Glauber dynamics of the Ising model with mixed couplings in a field on the sawtooth chain

Every site of the sawtooth chain (each base site has 2 base bonds and 2 slanted bonds; each tip site has 2 slanted bonds) has a spin + or −. A configuration's weight has a factor 5/3 per base bond with equal spins, 3/5 per slanted bond with equal spins and 2 per +. At rate 1 each site is redrawn given the rest. Bound the generator's least nonzero decay rate Δ, for all large periodic systems whose length is a multiple of 6 cells.

All bounds and ranges are rounded outwards (lower limits down, upper ones up). The percentage width comes from the printed bounds.

Dobrushin's bound. A one-site difference between two coupled copies heals at rate 1. It spreads to a neighbour no faster than its influence, the total variation by which it changes that neighbour's law. So Δ ≥ 1 − Σ influence. Throughout, outside neighbours are treated as independent, even if shared or adjacent, which only adds cases. A site's law, as one neighbour (the partner) changes, with one row for each value of its odds:
other neighbours | odds +:− without the partner | P(+) if the partner is +, − | influence (decimals rounded up)
base site, base bond:
base +, slanted ++ | 6:5 | 2/3, 18/43 | 32/129
base +, slanted +− | 10:3 | 50/59, 2/3 | 32/177
base +, slanted −− | 250:27 | 1250/1331, 50/59 | 0.0917
base −, slanted ++ | 54:125 | 18/43, 162/787 | 0.2128
base site, slanted bond:
base ++, slanted + | 10:3 | 2/3, 50/59 | 32/177
base ++, slanted − | 250:27 | 50/59, 1250/1331 | 0.0917
base +−, slanted + | 6:5 | 18/43, 2/3 | 32/129
base −−, slanted + | 54:125 | 162/787, 18/43 | 0.2128
tip site, slanted bond:
slanted + | 6:5 | 18/43, 2/3 | 32/129
slanted − | 10:3 | 2/3, 50/59 | 32/177
Here weighting base and tip sites 8:5 multiplies each term by the neighbour's weight over the site's, and 1 − max(2·32/129 + (5/4)·32/129, (16/5)·32/129) gives Δ ≥ 25/129.

Pairs. Minus the generator is a sum H of projectors hₓ = 1 − (conditional average over site x), which commute unless adjacent, so H² ≥ H + Σ{h,h′} over bonds. Also {h,h′} ≥ −c(th + h′/t) for any t > 0, with c the two sites' maximal correlation given the rest. The largest distinct values:
bond | their odds without each other | joint weights | c²
base | 6:5, 6:5 | [[36,18], [18,25]] | 576²/(54·43·54·43) = 1024/16641
slanted | 6:5, 6:5 | [[36,50], [50,25]] | 1600²/(86·75·86·75) = 1024/16641
So the largest c on each bond equals the largest influence, and this gains nothing on Dobrushin.

The coefficient of h may depend on the other sites, which h leaves alone. An exact check shows {h,h′} + ah + a′h′ ≥ 0 with these a, listed by the site's odds without its partner, for partner +, −:
base site, base bond: 6:5 → 0.27, 0.23; 10:3 → 0.25, 0.14; 250:27 → 0.11, 0.08; 54:125 → 0.25, 0.23
base site, slanted bond: 10:3 → 0.09, 0.2; 250:27 → 0.02, 0.25; 6:5 → 0.12, 0.23; 54:125 → 0.14, 0.14
tip site, slanted bond: 6:5 → 0.36, 0.41; 10:3 → 0.31, 0.36
Over its bonds, a site's a add up, for example, to 2·0.27 + 2·0.09 = 0.72 amid base ++, slanted ++ (base); 0.23 + 0.25 + 2·0.12 = 0.72 amid base +−, slanted ++ (base); 0.27 + 0.14 + 0.09 + 0.23 = 0.73 amid base +−, slanted +− (base); 2·0.23 + 0.12 + 0.14 = 0.72 amid base −−, slanted +− (base); 2·0.14 + 2·0.23 = 0.74 amid base −−, slanted −− (base); 2·0.36 = 0.72 amid slanted ++ (tip); 0.41 + 0.31 = 0.72 amid slanted +− (tip). The largest possible sum is 0.74, so Δ ≥ 0.26.

Clusters. A semidefinite program shares the products in H² among the bonds and the connected sets of k sites, so that each set's Σb{h,h′} + Σah is ≥ 0 for every boundary. Then Δ ≥ 1 − Σa, summed over the sets that contain a site.
k | shapes | boundary cases | Δ ≥ (each a constant) | Δ ≥ (each a depends on the neighbours) | unknowns in the latter | seconds
2 | 2 | 18 | 0.197 | 0.292 | 20 | 0.02
3 | 4 | 87 | 0.282 | 0.322 | 98 | 0.1
4 | 5 | 225 | 0.284 | 0.332 | 194 | 2
5 | 9 | 723 | 0.319 | 0.342 | 416 | 37
Without the positive products of non-neighbours, k = 5 gives 0.325.

Upper bound. Δ ≤ ⟨H²⟩/⟨H⟩ for any test function. Take Σεₓuₓ, with u = 1, −1 on +, − and ε changing sign across slanted bonds only, of size 2:1 on base and tip sites. With dₓ = hₓuₓ, the ratio is 1 + 2Σ_bonds Re(ε*ε′)⟨dd′⟩/Σ_sites |ε|²⟨d²⟩. Each average lies between its extremes over all boundary conditions of a surrounding patch:
patch | ⟨d²⟩ base | ⟨d²⟩ tip | ⟨dd′⟩ base | ⟨dd′⟩ slanted | Δ ≤
7 sites (0.01 s) | 0.639 to 0.751 | 0.828 to 0.893 | −0.157 to −0.123 | 0.143 to 0.167 | 0.454
10 sites (0.01 s) | 0.67 to 0.716 | 0.849 to 0.883 | −0.148 to −0.129 | 0.15 to 0.158 | 0.405
14 sites (0.04 s) | 0.685 to 0.699 | 0.862 to 0.872 | −0.141 to −0.135 | 0.152 to 0.155 | 0.375
20 sites (0.7 s) | 0.69 to 0.693 | 0.866 to 0.868 | −0.1384 to −0.1376 | 0.1527 to 0.1532 | 0.362
Per cell, the last is 1 + (−8·0.1376 − 8·0.1527)/(4·0.693 + 0.868). So 0.342 ≤ Δ ≤ 0.362, a width of 5.5% of the upper bound.